Lower bounds from spin-reflection positivity for a 12-site piece of the triangular lattice in the attractive Hubbard model

The sites, with one orbital each, lie on a triangular grid:

 1   2
   3   4   5   6
 7   8   9  10
          11  12

The 21 nearest-neighbour bonds are 1–2–3–4–5–6, 7–8–9–10–11–12, 1–3, 2–4, 3–7, 3–8, 4–8, 4–9, 5–9, 5–10, 6–10, 9–11 and 10–12. The Hamiltonian is H = −t Σ hᵢⱼ + U Σ nᵢ↑nᵢ↓, where hᵢⱼ = Σσ (c†ᵢσ cⱼσ + h.c.) hops along a bond. Here t = 1 and U = −8, so energies are in units of t.

E(N) is the lowest energy of this finite lattice model with N electrons. We certify E(10) and its even neighbours.

Bounds are rounded outwards (lower ones down, upper ones up), unless marked ≈. Differences and percentages come from the printed numbers, and errors marked < are rounded up.

Every multiplet of 10 electrons has a state with five of each spin. Its amplitudes form a 792×792 matrix W, indexed by the up and down occupations a and b. H acts as L(W) = TW + WT + D∘W, where T is the one-body operator for five spinless fermions, ∘ multiplies entries and D(a, b) = −8a·b. So D is minus a Gram matrix.

Replacing a Hermitian W by |W| can't raise that term and changes no other, so some lowest state has W₀ ⪰ 0 (Lieb). If W ≻ 0 and L(W) ⪰ eW, then E(10) tr(W₀W) = tr(W₀L(W)) ≥ e tr(W₀W). This matrix form of Barta's bound needs only 792×792 factorizations for 627,264 amplitudes. The one-electron levels are −3.940, −2.850, −1.182, −1.101, −0.527, 0.431, 1 (twice), 1.382, 1.555, 2.094 and 2.137. W = 1 has L(W) = 2T − 40, so the lowest five give e ≈ 2×(−9.600) − 40 = −59.200. The best determinant found gives −44.05817 and a converged Lanczos vector −46.08172. Errors below are measured from the latter, as shares of the correlation energy between the two, 2.02355.

The matrix exp(−βT) is a number-projected BCS state, and multiplying its entries by exp(−gD), a Gutzwiller factor, keeps it positive. With tr W² = 1 and δ = 10⁻⁷ added to the diagonal, the largest e and the Rayleigh quotient bracket E(10) (a dash is below −100):

β | g = 0 | g = 0.05 | g = 0.1 | g = 0.2 | g = 0.3
0.1 | [−52.9, −43.5] | [−54.7, −42.6] | [−56.0, −41.8] | [−58, −40.8] | [−59, −40.4]
0.2 | [−48.6, −45.18] | [−51.1, −44.3] | [−53.2, −43.3] | [−57, −41.6] | [−58, −40.7]
0.3 | [−64, −45.31] | [−48.4, −45.29] | [−51.0, −44.3] | [−54.8, −42.3] | [−58, −41.1]
0.5 | [–, −43.7] | [−54.6, −45.56] | [−47.9, −45.52] | [−52.7, −43.4] | [−55.8, −41.7]
1 | [–, −39.4] | [−80, −43.7] | [−53.0, −45.59] | [−50.2, −44.6] | [−53.9, −42.5]
2 | [–, −36.7] | [–, −41.6] | [−65, −44.4] | [−55.3, −44.8] | [−55.4, −42.8]

The best lower bound here, at β = 0.5 and g = 0.1, errs by 90%, and the best upper bound, at β = 1 and g = 0.1, by 24%. Lanczos vectors grown from W = 1 needn't be positive, so δ is tuned for their lower bounds.

steps | least eigenvalue of W | δ | E(10) ≥ | error | E(10) ≤ | error
4 | −0.004 | 0.03 | −49.19 | 154% | −45.442 | 32%
8 | −0.007 | 0.03 | −48.63 | 126% | −45.909 | 8.5%
12 | −0.004 | 0.03 | −51.24 | 255% | −46.036 | 2.3%
16 | −5×10⁻⁴ | 0.003 | −49.64 | 176% | −46.0720 | 0.48%
24 | 2×10⁻⁵ | 0.001 | −47.58 | 74% | −46.08110 | 0.031%
32 | −2×10⁻⁵ | 3×10⁻⁴ | −46.60 | 26% | −46.08170 | 0.00099%
48 | 3×10⁻⁵ | 3×10⁻⁶ | −46.0880 | 0.31% | −46.08172 | <0.0005%

After 127 Lanczos steps, W's eigenvalues begin 0.434, 0.266, 0.220, 0.209 and 0.196. With δ = 10⁻⁹ it proves −46.08174 ≤ E(10) ≤ −46.08172, in 8.0 s. Other sectors go the same way.

N | size of W | free electrons | E(N) ≥ | E(N) ≤ | E(N) − E(N − 2)
4 | 66 | −13.580 | −20.6562 | −20.6560 | –
6 | 220 | −15.944 | −29.4083 | −29.4082 | [−8.7523, −8.7520]
8 | 495 | −18.146 | −37.9198 | −37.9197 | [−8.5116, −8.5114]
10 | 792 | −19.200 | −46.0818 | −46.0817 | [−8.1621, −8.1619]
12 | 924 | −18.338 | −53.8631 | −53.8630 | [−7.7814, −7.7812]
14 | 792 | −16.338 | −61.3856 | −61.3855 | [−7.5226, −7.5224]

So at N = 10 the next pair costs 0.3805 to 0.3809 more than the last, against 1.916 for free electrons.